Charge transfer with seven strictly correlated electrons on 7 sites of a square lattice

A finite lattice model has seven electrons, at most two per site. The sites are A (0,0), B (1,1), C (2,1), D (0,2), E (1,2), F (2,2), G (0,3):

  A
    B C
  D E F
  G

The softened Coulomb pair energy 500/√(r² + 4) is rounded to w = 224, 204, 177, 167, 144, 139 at squared distances r² = 1, 2, 4, 5, 8, 9. A pair on one site has w = 250. For 0 ≤ x ≤ 1 the mean occupations are ρ = A 0.4 + x, B 2 − x, C 0.7, D 0.7, E 0.8, F 0.4 + x, G 2 − x. A plan is a mixture of configurations (lists of occupied sites) with these means, and V(x) is the least mean repulsion of any plan.

The pair energies are
    A   B   C   D   E   F   G
A 250 204 167 177 167 144 139
B     250 224 204 224 204 167
C         250 167 204 224 144
D             250 224 177 224
E                 250 224 204
F                     250 167
G                         250

Lower bounds. For a potential u on the sites, let c be the least of repulsion minus summed u over the 393 configurations. Averaging over a plan gives V(x) ≥ c + Σ u_i ρ_i(x), a line of slope u_A + u_F − u_B − u_G. Each u below is optimal at the stated x, and a configuration that attains c is in brackets.
1. At x = 0, u = (0, 247, 120, 227, 264, 123, 120) has c = 3984 − 1118 = 2866 (ABBCEGG) and Σuρ = 1237.3 − 244x, so V ≥ 4103.3 − 244x.
2. At x = 1, u = (12, 195, 109, 119, 189, 105, 0) has c = 3797 − 546 = 3251 (AACDEFG) and Σuρ = 747.6 − 78x, so V ≥ 3998.6 − 78x.
3. Lines 1 and 2 cross at x ≈ 0.63, where u = (0, 183, 68, 140, 188, 75, 32) has c = 3797 − 503 = 3294 (AACDEFG) and Σuρ = 756 − 140x, so V ≥ 4050 − 140x.
4. Lines 1 and 3 cross at x ≈ 0.51, where u = (0, 245, 130, 202, 250, 133, 94) has c = 3984 − 1058 = 2926 (ABBCEGG) and Σuρ = 1163.6 − 206x, so V ≥ 4089.6 − 206x.
5. Lines 2 and 3 cross at x ≈ 0.83, where u = (0, 183, 66, 116, 186, 71, 6) has c = 3984 − 632 = 3352 (AABEEFG) and Σuρ = 682.6 − 118x, so V ≥ 4034.6 − 118x.
6. Lines 1 and 4 cross at x ≈ 0.36, where u = (0, 245, 130, 214, 262, 133, 106) has c = 3984 − 1094 = 2890 (ABBCEGG) and Σuρ = 1205.6 − 218x, so V ≥ 4095.6 − 218x.
7. Lines 1 and 6 cross at x ≈ 0.30, where u = (0, 246, 120, 226, 263, 123, 119) has c = 3984 − 1113 = 2871 (ABBCEGG) and Σuρ = 1231.8 − 242x, so V ≥ 4102.8 − 242x.

Upper bounds. At both ends, and wherever the highest line changes, a plan attains it:
x = 0: 0.5 BBCDEGG + 0.2 ABBEFGG + 0.1 ABBCEGG + 0.1 ABBDFGG + 0.1 BBCDFGG costs 0.5·4211 + 0.2·3987 + 0.1·3984 + 0.1·3950 + 0.1·4070 = 4103.3.
Lines 1 and 7, x = 0.5/2 = 0.25: 0.25 ABCEEGG + 0.25 BBCDDFG + 0.2 ABBEFGG + 0.1 ABBCEGG + 0.1 ABBDFGG + 0.1 BBCDFGG costs 0.25·4001 + 0.25·4177 + 0.2·3987 + 0.1·3984 + 0.1·3950 + 0.1·4070 = 4042.3.
Lines 7 and 6, x = 7.2/24 = 0.3: 0.3 ABBEFGG + 0.3 BBCDDFG + 0.2 ABCEEGG + 0.1 ABBCEGG + 0.1 ABCDFGG costs 0.3·3987 + 0.3·4177 + 0.2·4001 + 0.1·3984 + 0.1·3824 = 4030.2.
Lines 6 and 4, x = 6/12 = 0.5: 0.4 ABCDEFG + 0.3 ABBEFGG + 0.1 ABBCEGG + 0.1 ABCDFGG + 0.1 BBCDDFG costs 0.4·3980 + 0.3·3987 + 0.1·3984 + 0.1·3824 + 0.1·4177 = 3986.6.
Lines 4 and 3, x = 39.6/66 = 0.6: 0.5 ABCDEFG + 0.3 ABBEFGG + 0.1 ABBCFGG + 0.1 ABCDDFG costs 0.5·3980 + 0.3·3987 + 0.1·3867 + 0.1·3932 = 3966.
Lines 3 and 5, x = 15.4/22 = 0.7: 0.5 ABCDEFG + 0.2 ABBEFGG + 0.1 AACDEFG + 0.1 ABBCFGG + 0.1 ABBDFFG costs 0.5·3980 + 0.2·3987 + 0.1·3797 + 0.1·3867 + 0.1·3982 = 3952.
Lines 5 and 2, x = 36/40 = 0.9: 0.3 ABBDFFG + 0.3 ABCDEFG + 0.2 AACEEFG + 0.1 AACDEFG + 0.1 ABBCFGG costs 0.3·3982 + 0.3·3980 + 0.2·3867 + 0.1·3797 + 0.1·3867 = 3928.4.
x = 1: 0.3 AACEEFG + 0.3 ABBDFFG + 0.2 ABCDEFG + 0.1 AACDFFG + 0.1 ABBCDFG costs 0.3·3867 + 0.3·3982 + 0.2·3980 + 0.1·3713 + 0.1·3986 = 3920.6.
Mixing neighbouring plans attains it in between, so V is exact throughout. Its greatest sag below its end-to-end chord is 27.68, and relative to that the largest gap was 44% with 2 lines, 21% with 3, 10% with 4, 6.0% with 5 and 0.33% with 6.

At a kink two potentials are optimal, so their difference stops a combination of counts n from fluctuating:
x | slope | in every optimal plan
0.25 | −244 → −242 | n(ACF) = 2
0.3 | −242 → −218 | 11n(CF) + n(A) − 11n(D) − 12n(G) = −12
0.5 | −218 → −206 | n(DEG) = 3
0.6 | −206 → −140 | 31n(A) + 2n(F) = 33
0.7 | −140 → −118 | n(AB) − n(F) − 11n(D) − 12n(G) = −22, and also n(DG) = 2
0.9 | −118 → −78 | 40n(C) + 31n(F) + 9n(AB) − 9n(G) = 80, and also n(CF) = 2
For any bias b between −206 and −140, V(x) − bx is least at x = 0.6.